Closed-walk bounds for the Γ-matrix Kitaev model on a bond-depleted triangular lattice, K = (1, 1, 1)

Spins 3/2, each with five anticommuting Hermitian matrices Γ that square to 1, sit on an infinite triangular lattice with 4/9 of its bonds removed. Its 2D cell has three sites (A1, A2, B), and A2(−1,1) is A2 shifted by (−1,1) cells. Each cell's five bonds form three symmetry classes:
class 1, K₁ = 1: A1–A2, A1–A2(−1,1) (making chains)
class 2, K₂ = 1: A1–B(0,1), A2–B (making three-site paths)
class 3, K₃ = 1: A1–A2(−1,0) (making dimers)
A site uses a different Γ for each of its bonds in H = Σ K ΓᵢΓⱼ. Bound the ground-state energy per site, e, without assuming a flux sector.

Bounds are rounded outwards (lower ones down, upper ones up). Gaps come from the printed bounds.

Kitaev's mapping turns H into free Majorana fermions with conserved bond signs uᵢⱼ = −uⱼᵢ = ±1. For the best signs, e = −⟨|ε|⟩/2, averaged over the eigenvalues ε of Mᵢⱼ = iKuᵢⱼ. Row sums show |ε| ≤ 4. The moments μₙ = ⟨εⁿ⟩ count closed walks, and odd loops cancel against their reverses. Let w₁, w₂, w₃, w₄, w₅, w₆ be the mean product of iu around these loops, from −1 (π flux) to 1:
w₁: A1–A2–A1(1,0)–A2(0,1)–A1(0,1)–A2(−1,1), one hexagon a cell
w₂: A1–A2–A1(1,0)–B(1,1)–A2(1,1)–A1(1,1)–A2(0,1)–B(0,1), two octagons a cell
w₃: A1–A2–A1(1,−1)–B(1,0)–A2(1,0)–A1(1,0)–A2(0,1)–B(0,1), one octagon a cell
w₄: A1–A2–A1(1,0)–A2(1,0)–A1(2,0)–A2(1,1)–A1(1,1)–A2(0,1)–A1(0,1)–A2(−1,1), two decagons a cell
w₅: A1–A2–A1(1,−1)–B(1,0)–A2(1,0)–A1(2,0)–A2(1,1)–A1(1,1)–A2(0,1)–B(0,1), two decagons a cell
w₆: A1–A2–A1(1,−1)–A2(1,−1)–A1(2,−1)–A2(1,0)–A1(1,0)–A2(0,1)–A1(0,1)–A2(−1,1), one decagon a cell
With ΣK² = 4 at A1 and 2 at B,
  μ₂ = 10/3
  μ₄ = 62/3
  μ₆ = 460/3 + 4w₁
  μ₈ = 3710/3 + 96w₁ + (32/3)w₂ + (16/3)w₃
  μ₁₀ = 31400/3 + (4600/3)w₁ + (760/3)w₂ + (380/3)w₃ + (40/3)w₄ + (40/3)w₅ + (20/3)w₆

Cauchy–Schwarz gives e ≥ −√μ₂/2 ≥ −0.9129. An even polynomial that touches t = |ε| from above at 1 and 3 uses more:
  171 + 235t² − 23t⁴ + t⁶ − 384t = (t − 1)²(t − 3)²(19 + 8t + t²) ≥ 0.
Averaging gives 384⟨|ε|⟩ ≤ 1897/3 + 4w₁, which is at most 1909/3, at w₁ = 1. So e ≥ −1909/2304 > −0.8286.

For a trial sector, take u = 1 along each bond as listed, but −1 on A1(0,1)–A2(−1,2) and A1(0,1)–A2(−1,1), repeated by (1,0) and (1,−2). Then w₁ = −1, w₂ = −1, w₃ = −1, w₄ = 1, w₅ = 1 and w₆ = 1, and this sector has μ₄ = 62/3 and μ₆ = 448/3. Hölder's inequality gives e ≤ −√(μ₂³/μ₄)/2 ≤ −0.6693, and polynomials under |ε| of degree 8, 12, 16 and 60 give −0.7630, −0.7763, −0.7905 and −0.7979. An uncertified band sum is −0.7980.

Any even polynomial above |ε| on [0, 4] bounds e from below once every loop is given its worst flux. A linear program picks one of each degree, and Sturm's theorem checks it. The last two columns describe the uncertified optimum, and like the gap they use the loop relations.
degree | loop types | e ≥ | with loop relations | relative gap to −0.7979 | touches at t | w₁, w₂, w₃, w₄
2 | 0 | −0.9129 | −0.9129 | 14% | 1.8 | –
4 | 0 | −0.8703 | −0.8703 | 9.1% | 1.6, 4.0 | –
6 | 1 | −0.8250 | −0.8250 | 3.4% | 1.1, 2.8 | 1
8 | 3 | −0.8194 | −0.8194 | 2.7% | 1.1, 2.7, 4.0 | 1, −1, −1
10 | 6 | −0.8103 | −0.8070 | 1.1% | 0.8, 2.2, 3.1 | 0.81, −1, 0.81, 1
12 | 16 | −0.8092 | −0.8050 | 0.89% | 0.8, 2.1, 3.0, 4.0 | 0.86, −1, 0.86, 1
14 | 45 | −0.8080 | −0.8014 | 0.44% | 0.7, 1.7, 2.6, 3.1 | 0.32, −1, 0.32, −0.36
16 | 141 | −0.8080 | −0.8007 | 0.35% | 0.7, 1.6, 2.5, 3.1, 4.0 | 0.29, −1, 0.29, −0.42
Loops of types 1 and 3 merge into one of type 5, whose sign is their product. That relation requires w₁ − w₃ + w₅ ≤ 1. Without the relations, the optimum at degree 10 has w₁ = 1, w₃ = −1 and w₅ = 1, which makes the left side 3.

The best lower bound is the table's entry for degree 16 with loop relations, from a separate polynomial that isn't printed. So −0.8007 ≤ e ≤ −0.7979. At degree 16 with the loop relations, w₂ ≥ 0.06 would force e ≥ −0.7978, so over 47% of those octagons have π flux. The 0.0028 between the bounds is too wide for this energy argument to fix the sign of w₁, w₂ or w₃. Only w₁, w₂ and w₃ were tested in this way.